Bound states of a waveguide junction with three leads

· · · A → · · ·
· · B C · · · ·
· D E F · G · ·
H I J K · L M N
· O · P Q R · ↓
· · · S · ↓ · ·

The lettered columns are 4, 5, 3, 3, 5, 3, 5 and 4 wide, and the rows, from the top, 4, 5, 3, 3, 4 and 4 high. Each arrow continues its row or column to infinity. With hard walls, bound the eigenvalues λₙ of −∇² below the continuum.

Bounds are rounded outwards (lower ones down, upper ones up). Gaps and binding energies come from the printed numbers.

The leads are 3 and 4 wide, so the continuum's edge is π²/16 = 0.6168503. Hersch's method gives each shared border its own number p, and adds p∫ψ² over that border to the energy on one side and −p∫ψ² on the other, which changes nothing in total. Each piece then separates into intervals with these Robin coefficients at their ends (∞ at walls), and λ₁ is at least the lowest piece's level. The table gives each interval's two coefficients and its ground state, with rounded constants and coordinates measured within the piece, and adds up the exact levels, each rounded down.

piece | x ends: ground state | y ends: ground state | level ≥
A | (∞, 0.63): sin(0.755x) | (−0.59, ∞): sinh(0.579(4−y)) | 0.570 − 0.335 = 0.235
B | (∞, 0.07): sin(0.565x) | (−0.33, ∞): sinh(0.298(5−y)) | 0.318 − 0.089 = 0.229
C | (−0.07, ∞): sin(0.475(3−x)) | (−0.15, 0.59): sinh(0.0170(5−y) + 0.029) | 0.225 − 0.001 = 0.224
D | (∞, −0.19): sin(0.0771x) | (−0.08, ∞): sin(0.467(3−y)) | 0.005 + 0.218 = 0.223
E | (0.19, 0.19): cos(0.340x − 0.51) | (0.07, 0.33): cos(0.331y − 0.21) | 0.115 + 0.109 = 0.224
F | (−0.19, ∞): sin(0.363(3−x)) | (0.15, 0.15): cos(0.305y − 0.46) | 0.131 + 0.092 = 0.223
G | (∞, ∞): sin(πx/3) | (−0.94, ∞): sinh(0.933(3−y)) | 1.096 − 0.871 = 0.225
H | (∞, −0.93): sinh(0.929x) | (∞, ∞): sin(πy/3) | −0.863 + 1.096 = 0.233
I | (0.93, 0.09): sin(0.307x + 0.32) | (0.44, 0.08): cos(0.365y − 0.88) | 0.094 + 0.133 = 0.227
J | (−0.09, 0.12): sinh(0.0279(3−x) + 0.24) | (∞, −0.07): sin(0.475y) | −0.001 + 0.225 = 0.224
K | (−0.12, ∞): sin(0.434(3−x)) | (0.58, −0.15): sin(0.198y + 0.33) | 0.188 + 0.039 = 0.227
L | (∞, 0.93): sin(0.809x) | (−0.66, 0.94): sinh(0.655(3−y) + 0.86) | 0.653 − 0.430 = 0.223
M | (−0.93, 0.59): cosh(0.930(5−x) + 0.75) | (∞, ∞): sin(πy/3) | −0.865 + 1.096 = 0.231
N | (−0.59, ∞): sinh(0.579(4−x)) | (0.63, ∞): sin(0.755(3−y)) | −0.335 + 0.570 = 0.235
O | (∞, ∞): sin(πx/5) | (∞, −0.44): sinh(0.407y) | 0.394 − 0.167 = 0.227
P | (∞, 0.62): sin(0.753x) | (0.93, −0.58): sinh(0.577y + 0.73) | 0.567 − 0.334 = 0.233
Q | (−0.62, 0.35): cosh(0.621(5−x) + 0.64) | (∞, ∞): sin(πy/4) | −0.386 + 0.616 = 0.230
R | (−0.35, ∞): sinh(0.130(3−x)) | (0.93, 0.66): sin(0.500y + 0.49) | −0.017 + 0.249 = 0.232
S | (∞, ∞): sin(πx/3) | (∞, −0.93): sinh(0.929y) | 1.096 − 0.863 = 0.233

The leads at A and N, with p = −0.63, have π²/16 − 0.63² ≥ 0.219 and the lead at R, with p = −0.93, has π²/9 − 0.93² ≥ 0.231. So λ₁ ≥ 0.219.

Cutting off a lead 1.5 widths down with a Robin wall of coefficient κ leaves a tail that costs at least its threshold minus κ². So λₙ is at least the smaller of that and the cut region's n-th level, which finite elements bound by Lehmann–Goerisch. The same functions, with tails that decay at the rate κ, give upper bounds. Binding is the edge minus the upper bound.

n | widest lead's κ | lower | upper | binding/edge | gap/binding
1 | 0.6039 | 0.251991 | 0.251995 | 59.1% | 0.0011%
2 | 0.4855 | 0.381040 | 0.381046 | 38.2% | 0.0025%
3 | 0.2953 | 0.529566 | 0.529580 | 14.1% | 0.016%
4 | 0.09211 | 0.608345 | 0.608356 | 1.38% | 0.13%

Neumann cuts at the arrows' tails (Robin ones in narrower leads) leave level 5 at or above 0.6833, so exactly four levels lie below the edge. The maps give the trial probabilities in percent (uncertified), with the sign of ψ, or ± where both signs matter.

n = 1, with under 1% in the leads:
 ·  ·  · <1  ·  ·  ·  ·
 ·  ·  6  5  ·  ·  ·  ·
 · 12 26 10  · <1  ·  ·
<1 19 15  5  · <1 <1 <1
 ·  2  · <1 <1 <1  ·  ·
 ·  ·  · <1  ·  ·  ·  ·

n = 2, with under 1% in the leads:
  ·   ·   ·  <1   ·   ·   ·   ·
  ·   · −12 −13   ·   ·   ·   ·
  · +10  −7  −9   ·  <1   ·   ·
 +1 +34  ±2  −2   ·  <1  <1  <1
  · +10   ·  <1  <1  <1   ·   ·
  ·   ·   ·  <1   ·   ·   ·   ·

n = 3, with 1% in the leads:
  ·   ·   ·  +2   ·   ·   ·   ·
  ·   · +21 +26   ·   ·   ·   ·
  ·  ±1  −7  ±3   ·  <1   ·   ·
 <1  +9 −11  −9   ·  <1  <1  <1
  ·  +7   ·  −2  −1  <1   ·   ·
  ·   ·   ·  <1   ·   ·   ·   ·

n = 4, with 1% in the leads:
  ·   ·   ·  <1   ·   ·   ·   ·
  ·   ·  <1  +1   ·   ·   ·   ·
  ·  <1  −1  <1   ·  <1   ·   ·
 <1  ±1  <1  +1   ·  +3  <1  <1
  ·  +1   · +18 +51 +21   ·   ·
  ·   ·   ·  +1   ·   ·   ·   ·